The mixture A₄B₂ in a one-dimensional trap, with contact forces

Four bosons A of mass 1 and two bosons B of mass 6 move in ℝ, each with p²/2m + ½mx² (ħ = ω = 1). A pair at distance r has V = δ(r) for AA, V = −3δ(r) for AB and V = 0 for BB. E is the ground-state energy.

Bounds, including those on the pairs' levels, are rounded outwards (lower ones down, upper ones up). The gap and percentages come from the printed numbers.

The total mass is 4 + 12 = 16. Post's identity makes H − 1/2 a sum of pair terms ½wp² + ½kr² + V, with k = mm′/16 and w = (m + m′)²/(16mm′). For gδ(r) the lowest level is η√(wk), where 2Γ(¾ − η/2)/Γ(¼ − η/2) = −γ and γ = g/(w³k)^¼.
pair | number | k | w | √(wk) | γ | η | level ≥
AA | 6 | 1/16 | 1/4 | 0.1250 | 5.657 | 1.3172 | 0.1646
AB | 8 | 3/8 | 49/96 | 0.4375 | −6.34848 | −20.1454 | −8.8137
BB | 1 | 9/4 | 1/4 | 0.7500 | 0 | 0.5000 | 0.3750
So E ≥ 0.5 + 6 × 0.1646 − 8 × 8.8137 + 0.3750 = −68.6470.

The internal kinetic energy of A₄ and B₂ can be reshared, since any normalized mix of pᵢ − P/N, pⱼ − P′/N′ and two species' relative momentum is conjugate to r, with P and P′ their total momenta. A share s from N bosons of total mass M gives like pairs w = 4s/M, and n unlike pairs √w = Σ√(s(N − 1)²/Mn) + √((M + M′)²/16MM′n). A gives 0.001 (was 1/4) to AA and 0.999 (was 3/4) to AB; B gives 0.999 (was 1/4) to AB and 0.001 (was 3/4) to BB (40 ms to optimize).
pair | w, rounded down | √(wk) | γ | η | level ≥
AA | 0.001 × 1 ≥ 0.0010000 | 0.007906 | 355.7 | 1.4968 | 0.0118
AB | [√(0.999 × 9/32) + √(0.999 × 1/96) + √(1/24)]² ≥ 0.69923 | 0.512066 | −5.013585 | −12.558099 | −6.4306
BB | 0.001 × 1/3 ≥ 0.00033333 | 0.02739 | 0 | 0.5000 | 0.0136
Now E ≥ 0.5 + 6 × 0.0118 − 8 × 6.4306 + 0.0136 = −50.8604.

From above take exp(−½Σar²), with a = −0.081 for AA, 8.8 for AB and 18 for BB. A pair has ⟨r²⟩ = (1/2)R and ⟨δ⟩ = 1/√(πR), where R is its resistance in a network of conductances a. Modes within A have stiffness −4 × 0.081 + 2 × 8.8 = 17.276 and within B have stiffness 4 × 8.8 + 2 × 18 = 71.2. Energies are rounded up.
pair | R | (1/4)a(1/m + 1/m′) | (1/4)kR | ⟨V⟩ | all such pairs
AA | 2/17.276 ≈ 0.11577 | −0.0405 | 0.0019 | 1.6582 | 9.7176
AB | (3/4)/17.276 + (1/2)/71.2 + 1/70.40 ≈ 0.06464 | 2.5667 | 0.0061 | −6.6572 | −32.6752
BB | 2/71.2 ≈ 0.02809 | 1.5000 | 0.0159 | 0 | 1.5159
With the centre of mass, E ≤ −20.9417.

So −50.8604 ≤ E ≤ −20.9417. The gap 29.9187 is 47% of the trial state's Σ|⟨V⟩| = 63.2, and resharing closed 37% of Post's. Gaussians of the unrounded widths overshoot the reshared levels by totals of 9.9028 for AA, 19.8706 for AB and 0.0053 for BB, leaving 0.1400 for the trial state's extra kinetic energy and rounding. Attraction wins, as E is below the free 3. Without the trap this state has internal energy −21.517 or less, so some of the atoms bind by themselves.

Changing only AB gives:
V for AB | A's share to AB | Post | reshared | upper
3δ(r) | 0.75 | 6.535 | 6.586 | 12.883
−1.5δ(r) | 0.984 | −15.685 | −12.032 | −2.275
−6δ(r) | 0.999 | −280.255 | −205.347 | −106.676